Two qubits with antisymmetric exchange, and one mode with transverse coupling

With Pauli matrices X, Y, Z and an untruncated oscillator a, in units of a's quantum,
H = 0.25Z₁ + 0.5Z₂ − 0.5(X₁Z₂ − Z₁X₂) + a†a + 0.6(X₁ − X₂)(a + a†).
Bound the ground energy E from below, by sums of squares and by constraints on the ground state's moments.

Bounds are rounded outwards (lower ones down, upper ones up). Gaps and percentages come from the printed numbers, unless stated otherwise.

H is real. A Ritz state with up to 12 quanta gives E ≤ −1.9843301, which is S ≈ 0.718 below the uncoupled level at −1.266. Dropping the square A†A with A = 0.6(X₁ − X₂) + a leaves −0.72 + 0.25Z₁ + 0.5Z₂ + 0.72X₁X₂ − 0.5(X₁Z₂ − Z₁X₂), so E ≥ −2.1766, a gap of 0.27 S.

Any other squares A†A may be dropped too, if what remains acts on the qubits alone. Letting A combine a, a† and qubit operators of the same symmetry gives −1.9912, closing 96% of that gap. Further terms in A, the best pair first, with the runners-up in brackets:
X₁X₂a and X₁X₂a†: −1.9855, 99% closed (in their place, the pair with X₂a would reach about −1.9857 and that with X₁a −1.9861).
iY₁a and iY₁a†: −1.98485, 99.7% closed (in their place, the pair with Z₁X₂a would reach about −1.98485 and that with iY₂a −1.98491).

Pruned and rounded, such a certificate is H = R + Σ Qᵢⱼvᵢ†vⱼ, with Q positive semidefinite and given by its lower triangle:
v = (1, X₁, Z₁, X₂, X₁X₂, X₁Z₂, iY₁X₂, a, iY₁a, X₁X₂a, X₁X₂a†),
Q = [0.262; −0.113, 0.412; 0.215, −0.215, 0.219; 0.074, −0.394, 0.183, 0.384; 0.268, −0.116, 0.221, 0.076, 0.277; −0.25, 0.25, −0.253, −0.213, −0.257, 0.296; 0.107, −0.047, 0.088, 0.031, 0.11, −0.103, 0.045; 0, 0, 0, 0, 0, 0, 0, 0.001; 0, 0, 0, 0, 0, 0, 0, 0, 0.001; −0.11, −0.522, 0.101, 0.539, −0.114, −0.117, −0.045, 0, 0, 0.948; 0.11, −0.078, 0.101, 0.061, 0.114, −0.117, 0.045, 0, 0, 0, 0.05].
Expanding reproduces H's terms with oscillators, here up to adjoints:
X₁a: 0.539 + 0.061 = 0.6
X₂a: −0.522 − 0.078 = −0.6
a†a: 0.001 + 0.001 + 0.948 + 0.05 = 1
a: −0.114 + 0.114 = 0
Z₁a: 0.045 − 0.045 = 0
iY₂a: −0.117 + 0.117 = 0
X₁X₂a: −0.11 + 0.11 = 0
iY₁X₂a: 0.101 − 0.101 = 0
What remains is R = −1.945 + 0.074X₁ + 0.04Z₁ + 0.084X₂ + 0.076X₁X₂ + 0.04Z₁X₂, whose lowest eigenvalue gives E ≥ −2.031. This short version closes 76% of the first gap.

Allowing every A that is linear in the oscillator is the same as minimizing ⟨H⟩ over moments of degree 2 with all ⟨A†A⟩ ≥ 0, and gives −1.984422. An eigenstate also has ⟨[H, O]⟩ = 0, which that optimum violates. Of the most violated cases, these four gain most, with shares from unrounded bounds:
[H, Y₁Y₂a] = −0.6i(Y₁Z₂ − Z₁Y₂) − 0.5iX₁Y₂a − iY₁X₂a − Y₁Y₂a − 1.2i(Y₁Z₂a² + Y₁Z₂a†a − Z₁Y₂a² − Z₁Y₂a†a) has the mean −0.0021. Imposed alone, it closes under 1% of what is left.
[H, Z₁X₂a] = 0.6Z₁ − 0.6iY₁X₂ − Z₁X₂a + iZ₁Y₂a − 1.2i(Y₁X₂a² + Y₁X₂a†a) has the mean 0.0014. Imposed alone, it closes under 1% of what is left.
[H, Z₁Z₂a] = −0.6i(Y₁Z₂ − Z₁Y₂) + i(Y₁a − Y₂a) − Z₁Z₂a − 1.2i(Y₁Z₂a² + Y₁Z₂a†a − Z₁Y₂a² − Z₁Y₂a†a) has the mean −0.0017. Imposed alone, it closes under 1% of what is left.
[H, X₁Z₂a] = −0.6Z₂ + 0.6iX₁Y₂ − X₁Z₂a + 0.5iY₁Z₂a + 1.2i(X₁Y₂a² + X₁Y₂a†a) has the mean −0.0011. Imposed alone, it closes under 1% of what is left.
A ground state has ⟨O†[H, O]⟩ ≥ 0 as well, since O cannot lower its energy. One case limits the fourth moment:
O = a²: ⟨1.2(X₁a†²a − X₂a†²a) + 2a†²a²⟩ ≤ 0.

In the table O runs over the products whose commutator fits the degree, and ⟨Oᵢ†[H, Oⱼ]⟩ is a positive matrix.
constraints | moments | lower bound | gap/S | time
degree 2: squares | 51 | −1.984422 | 1.3e-4 | 20 ms
and [H, O] | 51 | −1.984359 | 4.0e-5 | 20 ms
and O†[H, O] | 51 | −1.984348 | 2.5e-5 | 50 ms
degree 4: squares alone | 125 | −1.984422 | 1.3e-4 | 60 ms
and O†[H, O] for O = a² | 125 | −1.984353 | 3.2e-5 | 50 ms
and [H, O] | 125 | −1.9843389 | 1.2e-5 | 60 ms
and O†[H, O] | 125 | −1.9843326* | 3.5e-6 | 0.3 s
*Proved, but the solver was too inaccurate to tell whether these constraints give more.
Squares of degree 4 alone gain nothing, as their quartic terms cannot cancel. The solver's residuals are bounded with the ground state's ‖aᵏψ‖ ≤ 1.2ᵏ, which follows from taking those powers for O. Maximizing ⟨H⟩ under the last row's constraints gives E ≤ −1.9843263 with no trial state.

With ⟨H⟩ held below the Ritz bound, the sixth row encloses these moments of the equal mixture of ground states:
moment | first row's optimum (uncertified) | proved
⟨Z₁⟩ | −0.422 | [−0.4228, −0.4225]
⟨Z₂⟩ | −0.581 | [−0.5814, −0.5811]
⟨X₁Z₂⟩ | 0.612 | [0.6121, 0.6123]
⟨Z₁X₂⟩ | −0.465 | [−0.4648, −0.4646]
⟨X₁a⟩ | −0.877 | [−0.8769, −0.8767]
⟨X₂a⟩ | 0.801 | [0.8012, 0.8013]
⟨a²⟩ | 1.007 | [1.0067, 1.0069]
⟨a†a⟩ | 0.964 | [0.9640, 0.9642]